Two coupled potential curves

(a) A particle on the line with two internal states has H = −d²/dx² + [[V₁, C], [C, V₂]] (ħ²/2m = 1), with V₁ = x² + x, V₂ = x² + 4 and C = 2x. Enclose its lowest energy E₀.
(b) As in (a), with V₁ = x² + 2x.
(c) As in (a), with V₁ = x² + 4x.

Bounds are rounded outwards (lower ones down, upper ones up). Gaps and percentages come from the rounded numbers as printed.

(a) Each channel obeys −d²/dx² ≥ W′ − W² with a W of its own. So with Uᵢ = Vᵢ + Wᵢ′ − Wᵢ², H ≥ E if U₁ > E and (U₁ − E)(U₂ − E) ≥ C² everywhere.

Take W₁ = W₂ = 3x/5 + 3/5, and E = −1/5. Then
  U₁ − E = 16x²/25 + 7x/25 + 11/25 = (16/25)(x + 7/32)² + 131/320
  U₂ − E = 16x²/25 − 18x/25 + 111/25
  (U₁ − E)(U₂ − E) − C² = 256x⁴/625 − 176x³/625 − 674x²/625 + 579x/625 + 1221/625 = (x − 3/2)²[(256/625)(x + 37/32)² + 11/250] + (1/4)(x + 57/50)² + 186/625
so E₀ ≥ −1/5 = −0.2.

Take W₁ = 2x/3 + 2/3 and W₂ = x/3 + 2/3, and E = −1/6. Then
  U₁ − E = 5x²/9 + x/9 + 7/18 = (5/9)(x + 1/10)² + 23/60
  U₂ − E = 8x²/9 − 4x/9 + 73/18
  (U₁ − E)(U₂ − E) − C² = 40x⁴/81 − 4x³/27 − 235x²/162 + 5x/18 + 511/324 = (x + 5/4)²[(40/81)(x − 7/5)² + 1/60] + (1/4)(x − 5/108)² + 223/5832
so E₀ ≥ −1/6 > −0.167.

Upper bound. Put exp(−a(x − bᵢ)²/2) in channel i, with overlap exp(−a(b₁ − b₂)²/4). For a = 1, b₁ = −1 and b₂ = −3/2, the channels' energies are 1/2 + 1/2 = 1 and 1/2 + 1/2 + 25/4 = 29/4, and their coupling is −5e^(−1/16)/2. So E₀ ≤ 33/8 − √((25/8)² + 25e^(−1/8)/4) < 0.216.

So −0.167 ≤ E₀ ≤ 0.216, a gap of 44% of the height above the lower adiabatic curve's minimum (0.878). Numerically (uncertified) E₀ ≈ 0.1702. On the same scale the lower bounds −0.200 and −0.167 miss it by 42% and 38%, and the upper by 5.2%.

(b) Take W₁ = W₂ = 2x/3 + 1, and E = −5/4. Then
  U₁ − E = 5x²/9 + 2x/3 + 11/12 = (5/9)(x + 3/5)² + 43/60
  U₂ − E = 5x²/9 − 4x/3 + 59/12
  (U₁ − E)(U₂ − E) − C² = 25x⁴/81 − 10x³/27 − 89x²/54 + 37x/18 + 649/144 = (x + 3/2)²[(25/81)(x − 21/10)² + 68/513] + (1/19)(x + 14/3)²
so E₀ ≥ −5/4 = −1.25.

Take W₁ = 3x/4 + 5/4 and W₂ = x/2 + 1/2, and E = −6/5. Then
  U₁ − E = 7x²/16 + x/8 + 31/80 = (7/16)(x + 1/7)² + 53/140
  U₂ − E = 3x²/4 − x/2 + 109/20
  (U₁ − E)(U₂ − E) − C² = 21x⁴/64 − x³/8 − 111x²/80 + 39x/80 + 3379/1600 = (21/64)(x² − 4x/21 − 7/3)² + (443/3360)(x + 329/443)² + 22389/88600
so E₀ ≥ −6/5 = −1.2.

For a = 1, b₁ = −3/2 and b₂ = −7/4, the channels' energies are 1/2 + 1/2 − 3/4 = 1/4 and 1/2 + 1/2 + 113/16 = 129/16, and their coupling is −13e^(−1/64)/4. So E₀ ≤ 133/32 − √((125/32)² + 169e^(−1/32)/16) < −0.893.

So −1.200 ≤ E₀ ≤ −0.893, a gap of 32% of the height above the lower adiabatic curve's minimum (0.957). Numerically (uncertified) E₀ ≈ −0.9035. On the same scale the lower bounds −1.250 and −1.200 miss it by 36% and 31%, and the upper by 1.1%.

(c) Take W₁ = W₂ = 2x/3 + 3/2, and E = −19/4. Then
  U₁ − E = 5x²/9 + 2x + 19/6 = (5/9)(x + 9/5)² + 41/30
  U₂ − E = 5x²/9 − 2x + 43/6
  (U₁ − E)(U₂ − E) − C² = 25x⁴/81 − 61x²/27 + 8x + 817/36 = (25/81)(x² − 13/2)² + (142/81)(x + 162/71)² + 3034/5751
so E₀ ≥ −19/4 = −4.75.

Take W₁ = 9x/10 + 21/10 and W₂ = x/2 + 1, and E = −73/16. Then
  U₁ − E = 19x²/100 + 11x/50 + 421/400 = (19/100)(x + 11/19)² + 1503/1520
  U₂ − E = 3x²/4 − x + 129/16
  (U₁ − E)(U₂ − E) − C² = 57x⁴/400 − x³/40 − 1519x²/800 + 577x/800 + 54309/6400 = (57/400)(x² − 5x/57 − 43/6)² + (1301/9120)(x + 19/10)² + 20859/32000
so E₀ ≥ −73/16 > −4.563.

For a = 1, b₁ = −12/5 and b₂ = −12/5, the channels' energies are 1/2 + 1/2 − 96/25 = −71/25 and 1/2 + 1/2 + 244/25 = 269/25, and their coupling is −24/5. So E₀ ≤ 99/25 − √((34/5)² + 576/25) = 99/25 − 2√433/5 < −4.363.

So −4.563 ≤ E₀ ≤ −4.363, a gap of 20% of the height above the lower adiabatic curve's minimum (0.993). Numerically (uncertified) E₀ ≈ −4.3708. On the same scale the lower bounds −4.750 and −4.563 miss it by 38% and 19%, and the upper by 0.79%.